One biased qubit and two modes with longitudinal and rotating-wave coupling

With Pauli matrices X, Y, Z and untruncated oscillators a and b, in units of a's quantum,
H = 0.25(X + Z) + a†a + 2b†b + 0.6Z(a + a†) + [(0.6X − 0.6iY)b† + h.c.].
Bound the ground energy E from below, by sums of squares and by constraints on the ground state's moments.

Bounds are rounded outwards (lower ones down, upper ones up). Gaps and percentages come from the printed numbers, unless stated otherwise.

H is real. A Ritz state with up to 8 quanta gives E ≤ −0.76416369, which is S ≈ 0.411 below the uncoupled level at −0.3536. Dropping the squares A†A with A = 0.6Z + a and 2A†A with A = 0.3X − 0.3iY + b leaves −0.72 + 0.25X − 0.11Z, so E ≥ −0.9932, a gap of 0.56 S.

Any other squares A†A may be dropped too, if what remains acts on the qubit alone. Letting A combine a, a†, b, b† and qubit operators of the same symmetry gives −0.8617, closing 57% of that gap. Further terms in A, the best pair first, with the runners-up in brackets:
iYa and iYa†: −0.8064, 82% closed (in their place, the pair with iYb would reach about −0.8064 and that with Xa −0.8120).
Zb and Zb†: −0.7792, 93% closed (in their place, the pair with Xa would reach about −0.7893 and that with Xb −0.7941).
Za and Za†: −0.7672, 99% closed (in their place, the pair with Xa would reach about −0.7692 and that with Xb −0.7780).
Xa and Xa†: −0.7662, 99% closed (in their place, the pair with Xb would reach about −0.7662 and that with iYb −0.7662).

Pruned and rounded, such a certificate is H = R + Σ Qᵢⱼvᵢ†vⱼ, with Q positive semidefinite and given by its lower triangle:
v = (1, X, iY, Z, b, b†, iYa, iYa†, Zb, Zb†),
Q = [0.073; 0.154, 0.548; −0.023, −0.071, 0.034; 0.028, 0.068, −0.029, 0.027; 0.091, 0.366, −0.116, 0.092, 0.964; 0.026, 0.108, −0.009, 0.009, 0.058, 0.024; −0.056, −0.48, −0.03, 0.031, −0.018, −0.122, 0.949; −0.056, −0.12, 0.03, −0.031, −0.122, −0.018, 0, 0.051; −0.137, −0.37, 0.134, −0.126, −0.026, −0.057, 0.024, 0.132, 0.98; 0.036, 0.123, −0.008, 0.009, 0.057, 0.026, −0.132, −0.024, −0.058, 0.032].
Expanding reproduces H's terms with oscillators, for example:
Za: 0.48 + 0.12 = 0.6
Xb: 0.366 + 0.108 + 0.134 − 0.008 = 0.6
iYb: 0.37 + 0.123 + 0.116 − 0.009 = 0.6
a†a: 0.949 + 0.051 = 1
b†b: 0.964 + 0.024 + 0.98 + 0.032 = 2
a: −0.03 + 0.03 = 0
b: 0.091 + 0.026 − 0.126 + 0.009 = 0
Xa: 0.031 − 0.031 = 0
iYa: −0.056 + 0.056 = 0
Zb: −0.137 + 0.036 + 0.092 + 0.009 = 0
What remains is R = −0.789, so E ≥ −0.789. This short version closes 89% of the first gap.

Allowing every A that is linear in the oscillators is the same as minimizing ⟨H⟩ over moments of degree 2 with all ⟨A†A⟩ ≥ 0, and gives −0.7662. An eigenstate also has ⟨[H, O]⟩ = 0, which that optimum violates. Of the most violated cases, these four gain most, with shares from unrounded bounds:
[H, Za] = −0.6 − 0.5iYa − Za − 1.2(Xab − Xb†a) − 1.2i(Yab + Yb†a) has the mean 0.017. Imposed alone, it closes 6.5% of what is left.
[H, iYa] = 0.6X + 0.5(Xa − Za) − iYa + 1.2(Xa² + Xa†a − Zab − Zb†a) has the mean −0.0085. Imposed alone, it closes under 1% of what is left.
[H, Zb] = 0.6X − 0.6iY − 0.5iYb − 2Zb − 1.2(Xb² − Xb†b) − 1.2i(Yb² + Yb†b) has the mean −0.0060. Imposed alone, it closes under 1% of what is left.
[H, Xa] = 0.6iY − Xa + 0.5iYa + 1.2i(Ya² + Ya†a) + 1.2(Zab − Zb†a) has the mean 0.0038. Imposed alone, it closes under 1% of what is left.
A ground state has ⟨O†[H, O]⟩ ≥ 0 as well, since O cannot lower its energy. The cases that limit the fourth moments are
O = a²: ⟨1.2Za†²a + 2a†²a²⟩ ≤ 0.
O = ab: ⟨0.6(Xa†b†a + Za†b†b) − 0.6iYa†b†a + 3a†b†ab⟩ ≤ 0.
O = b²: ⟨1.2Xb†²b − 1.2iYb†²b + 4b†²b²⟩ ≤ 0.

In the table O runs over the products whose commutator fits the degree, and ⟨Oᵢ†[H, Oⱼ]⟩ is a positive matrix.
constraints | moments | lower bound | gap/S | time
degree 2: squares | 32 | −0.7662 | 0.0050 | 10 ms
and [H, O] | 32 | −0.7657 | 0.0037 | 20 ms
and O†[H, O] | 32 | −0.7657 | 0.0037 | 20 ms
degree 4: squares alone | 145 | −0.7662 | 0.0050 | 60 ms
and O†[H, O] for O = a², ab, b² | 145 | −0.764175 | 2.8e-5 | 60 ms
and [H, O] | 145 | −0.7641654 | 4.2e-6 | 70 ms
and O†[H, O] | 145 | −0.76416370* | 2.4e-8 | 0.1 s
*Proved, but the solver was too inaccurate to tell whether these constraints give more.
Squares of degree 4 alone gain nothing, as their quartic terms cannot cancel. The solver's residuals are bounded with the ground state's ‖aᵏψ‖ ≤ 0.6ᵏ and ‖bᵏψ‖ ≤ 0.6ᵏ, which follow from taking those powers for O. Maximizing ⟨H⟩ under the last row's constraints gives E ≤ −0.7641636 with no trial state.

With ⟨H⟩ held below the Ritz bound, the sixth row encloses these moments of the equal mixture of ground states:
moment | first row's optimum (uncertified) | proved
⟨X⟩ | −0.701 | [−0.7040, −0.7038]
⟨Z⟩ | −0.162 | [−0.1734, −0.1732]
⟨Za⟩ | −0.379 | [−0.3722, −0.3720]
⟨Xb⟩ | −0.204 | [−0.2015, −0.2014]
⟨iYb⟩ | −0.164 | [−0.1630, −0.1628]
⟨a²⟩ | 0.228 | [0.2232, 0.2233]
⟨a†a⟩ | 0.169 | [0.1639, 0.1641]
⟨b†b⟩ | 0.089 | [0.0874, 0.0875]